Band minimum with Rashba spin–orbit coupling and a Zeeman term, in a square lattice with plane group p4mm

A spin-½ particle in the infinite plane has H = p² + 0.8 p₁σy − 0.8 p₂σx + 0.4 σz + V, where p₁ and p₂ are the components of −i∇ along ∇x and across it (on the side of ∇y), and

V = 2 C₁ + 0.6 C₂ − 0.6 C₃
C₁ = cos x cos y
C₂ = cos 2x + cos 2y
C₃ = cos 2x cos y + cos x cos 2y

Lengths are in units of a/2π and energies of (2πħ/a)²/2m, for a square of side a. Reciprocal vectors G = (h, j) have integer entries, and |G|² = h² + j². Bound its least energy E₁ over all Bloch vectors.

Bounds are rounded outwards (lower ones down, upper ones up), and squared distances are rounded up. Percentages come from the printed numbers.

Term by term V ≥ −(2×1 + 0.6×2 + 0.6×2) = −4.4, and subdividing the cell proves V ≥ v = −1.31. First bound E₀, the least energy of p² + V, whose eigenfunction is positive and so fully symmetric.

function | t = p² | mean square
f₁ = 1 | 0 | 1
f₂ = cos x + cos y | 1 | 1
f₃ = cos x cos y | 2 | 1/4
f₄ = cos 2x + cos 2y | 4 | 1
f₅ = cos 2x cos y + cos x cos 2y | 5 | 1/2
f₆ = cos 2x cos 2y | 8 | 1/4
f₇ = cos 3x + cos 3y | 9 | 1
f₈ = cos 3x cos y + cos x cos 3y | 10 | 1/2
f₉ = cos 3x cos 2y + cos 2x cos 3y | 13 | 1/2

C₁f₁ = f₃
C₂f₁ = f₄
C₃f₁ = f₅
Vf₁ = 2 f₃ + 0.6 f₄ − 0.6 f₅
C₁f₃ = (1/4) f₁ + (1/4) f₄ + (1/4) f₆
C₂f₃ = f₃ + (1/2) f₈
C₃f₃ = (1/4) f₂ + (1/4) f₅ + (1/4) f₇ + (1/4) f₉
Vf₃ = 0.5 f₁ − 0.15 f₂ + 0.6 f₃ + 0.5 f₄ − 0.15 f₅ + 0.5 f₆ − 0.15 f₇ + 0.3 f₈ − 0.15 f₉

Orthogonal to f₁ and f₃, p² + V ≥ t + v ≥ 1 − 1.31 = −0.31. So E = −0.46 is a lower bound if the Schur complement of p² + V − E on f₁ and f₃ is nonnegative. Each other function lowers that by at most the product of its couplings over t + v − E, which leaves [[a, b], [b, c]], with
a = 0.46 − 0.36/3.15 − 0.18/4.15 ≥ 0.3023
c = 0.765 − 0.0225/0.15 − 0.25/3.15 − 0.01125/4.15 − 0.0625/7.15 − 0.0225/8.15 − 0.045/9.15 − 0.01125/12.15 ≥ 0.5155
|b| = |0.5 − 0.3/3.15 − 0.045/4.15| ≤ 0.394
As a > 0 and ac ≥ b², E₀ ≥ −0.46. From above, f₁ + u f₃ has energy (u + 0.65 u²)/(1 + 0.25 u²), and u = −0.68 gives E₀ ≤ −0.340. More functions give −0.3927 ≤ E₀ ≤ −0.3926.

Without V the least energy is min [p² − √(0.64 p² + 0.16)] = −0.4, so E₁ ≥ −1.710. Multiplying the minimizing spinor plane wave by that eigenfunction gives E₁ ≤ E₀ − 0.4 ≤ −0.792. Completing squares, H = (p₁ + 0.4σy)² + (p₂ − 0.4σx)² − 0.32 + 0.4σz + V. A gauge field, even a matrix one, can't bring the kinetic energy below that of the spinor's modulus, so this diamagnetic inequality gives E₁ ≥ E₀ − 0.32 − 0.4 ≥ −1.113. Or give a share s of p² to the spin terms and the rest to V, and add the two parts' least energies. These rows include the best of s = 0.1, 0.2, …, 0.9:

s | spin part ≥ | lattice part ≥ | E₁ ≥
0.3 | −0.609 | −0.479 | −1.088
0.5 | −0.445 | −0.559 | −1.004
0.7 | −0.404 | −0.674 | −1.078

V's symmetries, with the spin turned to match and time reversed for each reflection, leave 1/8 of the zone, a triangle with corners Γ = (0, 0), X = (1/2, 0) and M = (1/2, 1/2). Keep 138 spinor waves, and use H ≥ p² − 0.8 |p| − 1.71 on the rest, with |p| ≥ |G| − max |k|, in a Schur complement at energy 0.5, to get a lower matrix. Cut the domain into cells, and let μ be the lower matrix's least eigenvalue at k, which is at most the lowest band there. For any point c, μ − |k − c|² is concave in k, so its least value at the corners bounds the whole cell. With rounded entries, eight triangles give E₁ ≥ −0.841:

corners | μ there | c | squared distance to c | least difference
Γ, (1/16, 0), (1/32, 1/32) | −0.840, −0.839, −0.840 | (0.02, 0.01) | 0.001, 0.002, 0.001 | −0.841
(1/32, 1/32), (1/16, 0), (1/16, 1/16) | −0.840, −0.839, −0.838 | (0.04, 0.02) | 0.001, 0.001, 0.003 | −0.841
(1/16, 0), (1/8, 0), (1/16, 1/16) | −0.839, −0.837, −0.838 | (0.08, 0.02) | 0.001, 0.003, 0.003 | −0.841
(1/16, 1/16), (1/8, 0), (1/8, 1/8) | −0.838, −0.837, −0.834 | (0.1, 0.05) | 0.002, 0.004, 0.007 | −0.841
(1/8, 0), (1/4, 0), (1/8, 1/8) | −0.837, −0.827, −0.834 | (0.15, 0.05) | 0.004, 0.013, 0.007 | −0.841
(1/8, 1/8), (1/4, 0), (1/4, 1/4) | −0.834, −0.827, −0.811 | (0.19, 0.09) | 0.006, 0.012, 0.030 | −0.841
(1/4, 0), X, (1/4, 1/4) | −0.827, −0.784, −0.811 | (0.29, 0.09) | 0.010, 0.053, 0.028 | −0.839
(1/4, 1/4), X, M | −0.811, −0.784, −0.748 | (0.41, 0.21) | 0.028, 0.053, 0.093 | −0.841

Ritz's value at Γ gives E₁ ≤ −0.839335. The slack is the distance to the best upper bound, as a share of E₀ − E₁ ≈ 0.447. Now bisect the worst cell repeatedly, each half keeping its parent's bound if that is better. Here the corner values and distances aren't rounded.

method | E₁ ≥ | slack | time
diamagnetic | −1.113 | 61% | –
sharing, s = 0.5 | −1.004 | 37% | –
one triangle | −0.923 | 19% | 18 ms
eight triangles | −0.84002 | 0.15% | 0.2 s
30 triangles | −0.839380 | 0.010% | 0.8 s

So −0.839380 ≤ E₁ ≤ −0.839335. The spin terms gain between 1.11 and 1.12 times what they do without V. At other couplings:

spin–orbit terms times | E₀ − E₁ | without V | a near-best k
0.5 | [0.410, 0.411] | 0.400 | (0, 0)
1 | [0.446, 0.447] | 0.400 | (0, 0)
1.5 | [0.591, 0.592] | 0.471 | (0.39, 0)